Moment hierarchy for the spin-2 Heisenberg model on a six-coordinated tetragonal net, J = (0.6, 1)

Spins 2 sit on an infinite six-coordinated tetragonal net. Its 3D cell has eight sites (A1 to A8), and A7(0,−1,−1) is A7 shifted by (0,−1,−1) cells. Each cell's 24 bonds form two symmetry classes:
class 1, J₁ = 0.6: A1–A5, A1–A7(0,−1,−1), A2–A3, A2–A8(−1,0,1), A3–A6(−1,0,2), A4–A5(0,1,0), A4–A7, A6–A8 (making chains)
class 2, J₂ = 1: A1–A2, A1–A2(0,0,−1), A1–A6, A1–A6(0,0,1), A2–A4, A2–A4(0,0,1), A3–A5, A3–A5(0,0,1), A3–A7(−1,−1,0), A3–A7(−1,−1,1), A4–A6, A4–A6(0,0,1), A5–A8(−1,−1,0), A5–A8(−1,−1,1), A7–A8, A7–A8(0,0,1) (making one-dimensional strands)
H = Σ J Sᵢ·Sⱼ counts each bond once, with ħ = 1. Bound the ground-state energy per site, e.

Bounds and proved ranges are rounded outwards (lower ends down, upper ends up), and a tiny safety margin can shift even round values. Gaps and percentages come from the printed numbers.

Let c₁, c₂ be the means of ⟨S·S⟩ over each class. Then e = 0.6 c₁ + 2c₂. Squares give a first bound. Their four-spin terms cancel by S×S = iS, and an unbonded pair is given its extreme S·S.
Let S be A1's spin, and L₁ the sum over A5, A7(0,−1,−1) and L₂ the sum over A2, A2(0,0,−1), A6, A6(0,0,1). For U = −11.3 S − 1.2 L₁ − 2L₂ + iS×(0.6 L₁ + L₂) and V = 22.5 + S·(0.6 L₁ + L₂),
  0 ≤ U†·U + V² = 1272.39 + 65.88 S·L₁ + 107.8 S·L₂ + 3.6 L₁² + 12L₁·L₂ + 10L₂².
On average S·L₁ = 2c₁, S·L₂ = 4c₂, L₁² ≤ 20, L₁·L₂ ≤ 32 and L₂² ≤ 72, so 131.76 c₁ + 431.2 c₂ ≥ −2448.39.
Multiplying by 0.004554 gives e ≥ −11.14997 + R, with the remainder R = −0.00004 c₁ + 0.03632 c₂ (rounded away from zero). Since c₁ ≤ 4 and c₂ ≥ −6, R ≥ −0.21808. So e ≥ −11.3681.

Any state bounds e from above. These repeat a unit along the given cell vectors, perhaps with commuting or disjoint gates on top, so that interval arithmetic can evaluate them on the infinite lattice.
optimized unit | repeated by | e ≤
eight unentangled spins | (1,0,0) (0,1,0) (0,0,1) | −10.4 + 10⁻⁶
eight spins with 24 commuting gates exp(−iθSᶻSᶻ), one a bond, in local axes | (1,0,0) (0,1,0) (0,0,1) | −10.8643
four 6-site clusters | (1,0,0) (0,1,0) (0,0,3) | −10.6881
four 6-site clusters joined by twelve 2-site gates | (1,0,0) (0,1,2) (0,1,−1) | −10.7793

The matrix ⟨P†Q⟩ over any list of operators is positive semidefinite in every state. A ground state averaged over symmetries keeps its energy, so entries can be equated under translations and 16 point operations, and many vanish or coincide by spin symmetries and time reversal. Optimizing over the remaining entries, or moments, is a semidefinite program, whose dual certificate is verified in interval arithmetic. The list is centred on A1, with 1 included, and reach is the sum of an operator's sites' distances from the centre, in bonds. For example, with A1, A5, A2 as sites 0 to 2, the matrix's real part, summed over components, includes
P \ Q | S₀ | S₁ | S₂ | iS₀×S₁ | iS₀×S₂
S₀ | 6 | c₁ | c₂ | −c₁ | −c₂
S₁ | c₁ | 6 | ⟨S₁·S₂⟩ | c₁ | 0
S₂ | c₂ | ⟨S₁·S₂⟩ | 6 | 0 | c₂
iS₀×S₁ | −c₁ | c₁ | 0 | 36 − c₁ − ⟨(S₀·S₁)²⟩ | 6⟨S₁·S₂⟩ − Re⟨(S₀·S₁)(S₀·S₂)⟩
iS₀×S₂ | −c₂ | 0 | c₂ | 6⟨S₁·S₂⟩ − Re⟨(S₀·S₁)(S₀·S₂)⟩ | 36 − c₂ − ⟨(S₀·S₂)²⟩

rung | operators added (how many) | moments | e ≥ | relative gap to −10.8643 | uncertified c₁, c₂ | seconds
1 | Sᵢ to reach 1 (7) | 10 | −15.6001 | 44% | −6.00, −6.00 | <0.1
2 | Sᵢ to reach 2 (26) | 50 | −15.6001 | 44% | −6.00, −6.00 | <0.1
3 | Sᵢ·Sⱼ on bonds to reach 3 (36) | 199 | −15.6001 | 44% | −6.00, −6.00 | <0.1
4 | Sᵢ×Sⱼ on bonds to reach 1 (6) | 199 | −11.3186 | 4.2% | −4.22, −4.39 | <0.1
5 | rank-2 SᵢSⱼ on bonds to reach 1 (6) | 199 | −11.3185 | 4.2% | −4.22, −4.39 | <0.1
6 | products of spins two steps apart to reach 2 (102) | 1007 | −11.0926 | 2.1% | −4.07, −4.33 | 0.7
7 | three-spin products to reach 2 (60) | 1154 | −11.0792 | 2.0% | −4.06, −4.32 | 1
8 | Sᵢ to reach 4 (142); Sᵢ×Sⱼ on bonds to reach 3 (36); rank-2 SᵢSⱼ on bonds to reach 3 (36) | 4185 | −11.0016 | 1.3% | −4.03, −4.29 | 22
Rank 2 is the symmetric traceless part of the tensor product, and pairs two steps apart get all three products. Three-spin products live on connected triples, as Sᵢ(Sⱼ·Sₖ) and Sᵢ·(Sⱼ×Sₖ). The levels of a two-arm star require 2c₁ ≥ −10, but rungs 1, 2 and 3 have −12.00, −12.00 and −12.00. Rung 4 has −8.44.

Starting from rung 7's −11.0792, each group of operators is either dropped or extended by one shell, and the extensions' gains were used to choose rung 8:
operators | e ≥ if dropped | next reach (how many) | moments | e ≥ if extended
Sᵢ | −11.2570 | 3 (68) | 1978 | −11.0378
Sᵢ·Sⱼ on bonds | −11.0917 | 5 (120) | 2292 | −11.0787
Sᵢ×Sⱼ on bonds | −11.1077 | 3 (36) | 1866 | −11.0448
rank-2 SᵢSⱼ on bonds | −11.0792 | 3 (36) | 1866 | −11.0792
products of spins two steps apart | −11.2900 | not run | – | –
three-spin products | −11.0926 | not run | – | –
Dropping products of spins two steps apart costs most, 0.2108 or 98% of that rung's gap. Of the extensions that were run, that of Sᵢ gains most, 0.0414 or 19% of that rung's gap. Adding Sᵢ×Sⱼ on bonds gained 4.2815 at first, but only 0.0285 of that is lost by dropping them now.

Rung 8 raises the −11.3681 worked out above to −11.0016, with a separate certificate that isn't printed. So −11.0016 ≤ e ≤ −10.8643, which is 0.4643 to 0.6016 below the unentangled state's −10.4. Quantum Monte Carlo on 1024 sites at temperature 1/20 gives an uncertified −10.9577 ± 0.0022, 32% of the way from the lower bound to the upper. Minimizing and maximizing a mean under rung 7 and e ≤ −10.8643 bounds it too.
symmetry-averaged mean | rung 8, uncertified | best trial state | proved range
c₁ | −4.026 | −4.052 | −4.443 to −3.417
c₂ | −4.293 | −4.217 | −4.407 to −4.099
S·S on A1–A4 (2 steps) | 3.969 | not run | ≥ 3.618
S·S on A1–A1(0,0,1) (2 steps) | 3.866 | not run | ≥ 3.371
S·S on A1–A5(0,0,−1) (3 steps) | −3.776 | not run | −4.497 to −2.616
S·S on A1–A7 (3 steps) | −3.771 | not run | −4.283 to −2.941
S·S on A1–A3(1,0,0) (4 steps) | 3.768 | not run | not run

At other values of J₁, rung 7 and a state with commuting gates, its repeating unit and angles chosen afresh for each row, give these bounds, beside the rung's uncertified means:
J₁ | e ≥ | e ≤ | relative gap | c₁ | c₂ | S·S on A1–A4
0 | −8.8822 | −8.5152 | 4.3% | 0.0001 | −4.44 | 4.00
0.2 | −9.5127 | −9.2772 | 2.5% | −3.69 | −4.39 | 3.99
0.4 | −10.2788 | −10.0617 | 2.2% | −3.93 | −4.35 | 3.98
0.8 | −11.9011 | −11.6814 | 1.9% | −4.15 | −4.29 | 3.95
1 | −12.7392 | −12.5102 | 1.8% | −4.22 | −4.26 | 3.94
1.4 | −14.4516 | −14.1954 | 1.8% | −4.33 | −4.19 | 3.91